The terms of spin 5/2 of i⁷ with Coulomb repulsion on a sphere: a test of Hund's first rule by pair counting

Seven electrons occupy the 26 states of one l = 6 shell, without spin–orbit coupling. With n_λ the number of pairs of orbital angular momentum λ,
H = 100 n₀ + 28 n₁ + 29 n₂ + 6 n₃ + 8 n₄ − 6 n₅ − 2 n₆ − 12 n₇ − 6 n₈ − 14 n₉ − 4 n₁₀ − 11 n₁₁ + 22 n₁₂,
scaled and rounded from Coulomb repulsion on a sphere's surface, less its monopole part. Bound E, the lowest of the 994 terms of spin 5/2, and compare it with the term that Hund's rules pick.

Bounds are rounded outwards (lower ones down, upper ones up), the certificate's collected terms down, and the distance to Hund's term up. Gaps and percentages come from the printed numbers.

Hund's term ⁸(L = 21) occurs once and contains the determinant with m = 6, 5, 4, 3, 2, 1, 0 up. That has n₁ = 3/13, n₃ ≈ 0.881, n₅ ≈ 1.95, n₇ ≈ 3.51, n₉ ≈ 5.67 and n₁₁ ≈ 8.75, so, from the unrounded numbers, E(⁸(L = 21)) ≈ −217.77. Likewise m = 6, 5, 4, 3, 2, 1 up and m = 6 down is a ⁶(L = 27) state with n₃ ≈ 0.343, n₅ ≈ 1.11, n₇ ≈ 2.41, n₈ = 11/38, n₉ ≈ 4.97, n₁₀ ≈ 1.30, n₁₁ ≈ 8.67 and n₁₂ = 44/23, so, from the unrounded numbers, E ≤ −163.2.

Minimizing ⟨H⟩ over mean n_λ ≥ 0, under conditions that every state obeys, bounds E from below. Of the 21 pairs, spin 5/2 makes Y = n₁ + n₃ + n₅ + n₇ + n₉ + n₁₁ = S(S + 1)/2 + 3·7·5/8 = 35/2 triplets. So E ≥ −266.0, at n₈ = 7/2 and n₉ = 35/2. The squares of the charge and spin multipoles of rank k ≤ 12 can't be negative: G_k = 7 + 2 Σ R_k n_λ ≥ 0 and G′_k = 21 + 2 (Σ_(λ odd) − 3 Σ_(λ even)) R_k n_λ ≥ 0, with the 6j symbol R_k = 13(−1)^λ{6 6 λ; 6 6 k}. With v particles unpaired (the seniority), the quasi-spin Casimir gives n₀ = (7 − v)(21 − v)/52. The levels divide into 73 with v = 5 and 921 with v = 7, so n₀ ≤ 8/13.

Each step imposes the violated condition that raises the bound most. Only the closest runners-up are named, and bounds come from the unrounded minima.
1. G₂ = 7 + (770 n₀ + 715 n₁ + 609 n₂ + 460 n₃ + 280 n₄ + 85 n₅ − 105 n₆ − 266 n₇ − 370 n₈ − 385 n₉ − 275 n₁₀ + 484 n₁₂)/385 is −13.9 there. Imposing G₂ ≥ 0 gives E ≥ −224.5, at n₈ = 7/2, n₉ = 40/11 and n₁₁ = 305/22. In its place, G₇ (which was −6.1) would give −257.7, G₈ (which was −1.1) would give −261.4 and G₆ (which was −1.1) would give −264.5.
2. G₄ = 7 + (47124 n₀ + 35904 n₁ + 17136 n₂ − 2907 n₃ − 17297 n₄ − 20880 n₅ − 12600 n₆ + 3066 n₇ + 16542 n₈ + 16632 n₉ − 1584 n₁₀ − 22869 n₁₁ + 9801 n₁₂)/23562 is −63/44 there. Imposing G₄ ≥ 0 gives E ≥ −217.7, at n₃ ≈ 0.502, n₈ = 7/2, n₉ ≈ 4.24 and n₁₁ ≈ 12.76. In its place, G₃ (which was −3.6) would give −221.4, G₅ (which was −2.6) would give −222.0 and G₆ (which was −2.2) would give −222.6.
3. G₆ = 7 + (14212 n₀ + 7106 n₁ − 1938 n₂ − 6460 n₃ − 3800 n₄ + 2451 n₅ + 5253 n₆ + 1086 n₇ − 4710 n₈ − 2365 n₉ + 5797 n₁₀ − 2904 n₁₁ + 484 n₁₂)/7106 is −2.40 there. Imposing G₆ ≥ 0 gives E ≥ −213.8, at n₃ ≈ 0.551, n₆ ≈ 1.67, n₈ ≈ 1.83, n₉ ≈ 5.44 and n₁₁ ≈ 11.51. In its place, G₃ (which was −3.2) would give −214.4.
4. G₃ = 7 − (308 n₀ + 264 n₁ + 184 n₂ + 83 n₃ − 19 n₄ − 100 n₅ − 140 n₆ − 126 n₇ − 58 n₈ + 44 n₉ + 132 n₁₀ + 121 n₁₁ − 121 n₁₂)/154 is −1.69 there. Imposing G₃ ≥ 0 gives E ≥ −212.9, at n₃ ≈ 0.568, n₆ ≈ 1.06, n₇ ≈ 1.75, n₈ ≈ 2.44, n₉ ≈ 3.83 and n₁₁ ≈ 11.35.
5. G₅ = 7 − (5236 n₀ + 3366 n₁ + 578 n₂ − 1700 n₃ − 2320 n₄ − 1107 n₅ + 903 n₆ + 1974 n₇ + 930 n₈ − 1375 n₉ − 1749 n₁₀ + 1936 n₁₁ − 484 n₁₂)/2618 is −1.6 there. Imposing G₅ ≥ 0 gives E ≥ −212.5, at n₃ ≈ 0.374, n₅ ≈ 1.05, n₆ ≈ 0.785, n₇ ≈ 0.788, n₈ ≈ 2.72, n₉ ≈ 4.31 and n₁₁ ≈ 10.98.
Now all 25 hold. For a certificate, subtract the conditions with rounded multipliers, collect terms, and give all 21 pairs the lowest coefficient:
H ≥ H − 11.08 G₂ − 4.347 G₄ − 0.9248 G₆ − 0.8452 G₃ − 0.238 G₅ + 7.54 (Y − 35/2)
≥ −253.995 + 69.462 n₀ + 9.168 n₁ + 9.626 n₂ + 1.979 n₃ + 3.312 n₄ + 1.977 n₅ + 1.976 n₆ + 1.976 n₇ + 1.975 n₈ + 1.975 n₉ + 4.017 n₁₀ + 1.977 n₁₁ + 5.491 n₁₂
≥ −253.995 + 21·1.975 ≥ −212.6. The unrounded certificate, which isn't printed, proves the stronger −212.5.

The best S = 5/2 vector in 1,088 determinants, with n_λ ≈ 0, 0.13, 0.13, 0.52, 0.39, 1.28, 0.71, 2.58, 0.94, 4.73, 0.92, 8.25, 0.40, gives E ≤ −184.0. Its excess of 28.6 over −212.6 comes from the certificate's terms (multiplier times value in the unrounded state), led by 11.08·0.864 for G₂ (33%), 4.347·1.86 for G₄ (28%), 0.9248·2.97 for G₆ (10%), 2.042·0.921 for n₁₀ (7%) and 0.8452·2.03 for G₃ (6%). The linear program (6 ms) leaves a gap of 84% of 33.8, that vector's distance to ⁸(L = 21). For O cubic in the fermion operators, O†O + OO† ≥ 0 has no three-body part. These T1 and T2 conditions (0.3 s) raise the bound to −195.6 (gap 34%).
So 22.1 ≤ E − E(⁸(L = 21)) ≤ 33.8, with the lower bound from the run with T1 and T2, whose own certificate isn't printed. The terms of spin 5/2 obey Hund's first rule, as is proved from step 2 on.

Lower and upper bounds on the lowest term of each spin, measured from ⁸(L = 21):
S | how many | linear program | + T1, T2 | at most
7/2 | 94 | −20.1 | −7.8 | 0.0
5/2 | 994 | 5.2 | 22.1 | 33.8
3/2 | 3,496 | 25.3 | 44.9 | 58.6
1/2 | 4,484 | 38.4 | 58.8 | 74.7
The ground state has S = 7/2, and a change of spin costs at least 22.1.